Casimir inequalities for a spin-½ Heisenberg strip with two sites, two triangles and one square per cell

Each cell n ∈ ℤ has spins aₙ and bₙ of length ½ (ħ = 1), and

H = Σₙ [aₙ·bₙ + aₙ·bₙ₊₁ + aₙ·aₙ₊₂ + bₙ·bₙ₊₂ + bₙ·aₙ₊₂].

Bound the ground-state energy per cell, e, in exact rationals by adding angular momenta.

Bounds and percentage ranges are rounded outwards (lower ends down, upper ends up), but a fraction's decimal after ≈ is rounded to the nearest. The gap and percentages come from the printed bounds.

Averaged over n, let x = ⟨aₙ·bₙ⟩, y = ⟨aₙ·bₙ₊₁⟩, z = ⟨aₙ·aₙ₊₂ + bₙ·bₙ₊₂⟩/2 and u = ⟨bₙ·aₙ₊₂⟩, so that e = x + y + 2z + u. A block here is two groups of spins, with one coupling inside each and one between them. The pairs in a group of total length A add up to [A(A + 1) − Σs(s + 1)]/2, and groups of lengths A ≥ B have a scalar product in [−B(A + 1), AB]. A block's lowest level, averaged over its images under the lattice's symmetries, is a linear inequality on the means, and a linear program combines these.

Single bonds give x ≥ −3/4, y ≥ −3/4, z ≥ −3/4 and u ≥ −3/4, so e ≥ −3/4 − 3/4 − 3/2 − 3/4 = −15/4 = −3.75.

Blocks of three spins:
- (a₁ + b₁ + a₃)² ≥ 3/4 (spin ½ or more) puts its three pairs' sum at or above (3/4 − 3×3/4)/2, so x + z + u ≥ −3/4 (the last optimum had −9/4).
- a₁·(b₂ + a₃) ≥ −½×(1 + 1), so y + z ≥ −1 (was −3/2).
Then e = (x + z + u) + (y + z) ≥ −3/4 − 1 = −7/4 = −1.75. An optimal point is x = 1/4, y = −1/2, z = −1/2, u = −1/2. Such blocks of four, five or six gain nothing in x, y, z and u alone.

Bring in the uncoupled p = ⟨aₙ·aₙ₊₁ + bₙ·bₙ₊₁⟩/2, which must cancel in the end:
- With a₃ + b₃ of length 0 or 1, (a₃ + b₃)·(b₁ + a₂ + b₄ + a₅) + 3 a₃·b₃ is at least 0 − 9/4 = −9/4 or −3 + 3/4 = −9/4, so 3x + 2y + 2z + 2u + 2p ≥ −9/4.
- a₃·(a₁ + b₄ + a₅) ≥ −½×(3/2 + 1), so y + 2z ≥ −5/4 (was −3/2).
- a₃·(a₁ + b₁ + b₄ + a₅) ≥ −½×(2 + 1), so y + 2z + u ≥ −3/2 (was −2).
- With a₁ + a₃ of length 0 or 1, −2 a₂·(a₁ + a₃) + a₁·a₃ is at least 0 − 3/4 = −3/4 or −1 + 1/4 = −3/4, so z − 4p ≥ −3/4.
Then e = (2/9)(3x + 2y + 2z + 2u + 2p) + (1/3)(x + z + u) + (1/3)(y + 2z) + (2/9)(y + 2z + u) + (1/9)(z − 4p) ≥ −1/2 − 1/4 − 5/12 − 1/3 − 1/12 = −19/12 ≈ −1.5833. An optimal point is x = −1/12, y = −5/12, z = −5/12, u = −1/4, p = 1/12.

Bring in the uncoupled q = ⟨aₙ·aₙ₊₃ + bₙ·bₙ₊₃⟩/2, r = ⟨bₙ·aₙ₊₄⟩ and t = ⟨aₙ·aₙ₊₄ + bₙ·bₙ₊₄⟩/2, which must cancel in the end:
- With b₁ + a₃ of length 0 or 1, 2 (b₁ + a₃)·(a₁ + b₃ + b₄) + 5 b₁·a₃ is at least 0 − 15/4 = −15/4 or −5 + 5/4 = −15/4, so 4x + 2y + 4z + 5u + 2q ≥ −15/4.
- With b₁ + a₃ of length 0 or 1, (b₁ + a₃)·(a₁ + b₃ + b₄ + a₅) + 3 b₁·a₃ is at least 0 − 9/4 = −9/4 or −3 + 3/4 = −9/4, so 2x + y + 3z + 3u + q + r ≥ −9/4.
- With a₁ + b₁ + a₅ of length ½ or 3/2, 3 a₃·(a₁ + b₁ + a₅) + a₁·b₁ + a₁·a₅ + b₁·a₅ is at least −9/4 − 3/4 = −3 or −15/4 + 3/4 = −3, so x + 6z + 3u + r + t ≥ −3.
- With a₁ + b₁ of length 0 or 1, −2 a₅·(a₁ + b₁) + a₁·b₁ is at least 0 − 3/4 = −3/4 or −1 + 1/4 = −3/4, so x − 2r − 2t ≥ −3/4.
- With a₁ + a₃ + a₅ and a₂ + a₄ of lengths (½, 0), (½, 1), (3/2, 0) or (3/2, 1), −6 (a₂ + a₄)·(a₁ + a₃ + a₅) + 4 (a₁·a₃ + a₁·a₅ + a₃·a₅) + 3 a₂·a₄ is at least 0 − 3 − 9/4 = −21/4, −3 − 3 + 3/4 = −21/4, 0 + 3 − 9/4 = 3/4 or −9 + 3 + 3/4 = −21/4, so 11z − 24p − 12q + 4t ≥ −21/4.
Then e = (48/257)(3x + 2y + 2z + 2u + 2p) + (16/257)(4x + 2y + 4z + 5u + 2q) + (16/257)(2x + y + 3z + 3u + q + r) + (6/257)(x + 6z + 3u + r + t) + (11/257)(x − 2r − 2t) + (98/257)(y + 2z) + (15/257)(y + 2z + u) + (4/257)(11z − 24p − 12q + 4t) ≥ −108/257 − 60/257 − 36/257 − 18/257 − 33/1028 − 245/514 − 45/514 − 21/257 = −1585/1028 ≈ −1.5418. An optimal point is x = −43/1028, y = −407/1028, z = −439/1028, u = −1/4, p = 11/1028, q = 43/514, r = 91/514, t = 91/514.

All two-group blocks of up to six among nine consecutive spins (ordered a₁, b₁, a₂, …), with 12 unknowns, give e ≥ −1.3718 from 11 inequalities, a separate certificate that is not printed. The uncoupled p, q, r and t were picked with hindsight, by trying subsets of the means in this program's certificate.

From above, take products of blocks in which two groups at full length are coupled to their least total spin. The projection theorem gives the moments, and a bond between blocks has their product. Periods of 1, 2, 3 and 4 cells were searched.
- Single spins, repeated every four cells: point a₁, b₁, a₂, b₄ up and b₂, a₃, b₃, a₄ down. Then x = (2×1/4 − 2×1/4)/4 = 0, y = −1/4, z = −1/4 and u = (−2×1/4 + 2×1/4)/4 = 0, so e ≤ −3/4 = −0.75.
- Pairs: nothing lower was found.
- Up to four spins, repeated every four cells: couple a₁ + b₄ (spin 1) with b₂ + a₃ (spin 1) to a singlet, so that, for example, ⟨a₁·b₂⟩ = −1/2; likewise a₂ + b₅ with b₃ + a₄. Then x = 0, y = −1/2, z = (−4×1/2 + 4×0)/8 = −1/4 and u = 0, so e ≤ −1.

Numerically, locally translation-invariant density matrices on 10 spins certify e ≥ −1.286 (0.5 s for the best cluster tried), and a matrix-product state of bond dimension 32 certifies e ≤ −1.206 (1 s). The gap between the rational bounds −1.3718 (from all two-group blocks) and −1 is 0.372, about 31% of |e| ≈ 1.206. By the numerical bounds, the rational lower bound's own error is 23 to 45% of that gap.

The matrix-product state has x = −0.0187, y = −0.4466, z = −0.3142, u = −0.1132, p = −0.0176, q = 0.0746, r = 0.0895 and t = 0.1075 (uncertified). Its excess over −1585/1028 is the sum of each inequality's slack times its multiplier:

inequality | slack | multiplier | product
3x + 2y + 2z + 2u + 2p ≥ −9/4 | 0.4107 | 48/257 | 0.0767
4x + 2y + 4z + 5u + 2q ≥ −15/4 | 1.1084 | 16/257 | 0.0690
2x + y + 3z + 3u + q + r ≥ −9/4 | 0.6479 | 16/257 | 0.0403
x + 6z + 3u + r + t ≥ −3 | 0.9535 | 6/257 | 0.0223
x − 2r − 2t ≥ −3/4 | 0.3373 | 11/257 | 0.0144
y + 2z ≥ −5/4 | 0.1750 | 98/257 | 0.0667
y + 2z + u ≥ −3/2 | 0.3118 | 15/257 | 0.0182
11z − 24p − 12q + 4t ≥ −21/4 | 1.7510 | 4/257 | 0.0273

These products, from the rounded means, add up to 0.3349.

With coupling J on the u bonds, e = x + y + 2z + Ju. Keep to coupled pairs. Other blocks then matter too:
- a₁·(b₁ + b₂ + a₃) ≥ −½×(3/2 + 1), so x + y + z ≥ −5/4.
- a₃·(a₁ + b₃ + b₄ + a₅) ≥ −½×(2 + 1), so x + y + 2z ≥ −3/2.
- b₂·(a₁ + a₄) ≥ −½×(1 + 1), so y + u ≥ −1.
- a₃·(a₁ + b₁) ≥ −½×(1 + 1), so z + u ≥ −1.

J | optimal x, y, z, u | e ≥
0 to 2 | −1/4, −3/4, −1/4, −1/4 | −3/2 − (1/4)J
2 to 4 | 1/4, −1/4, −1/4, −3/4 | −1/2 − (3/4)J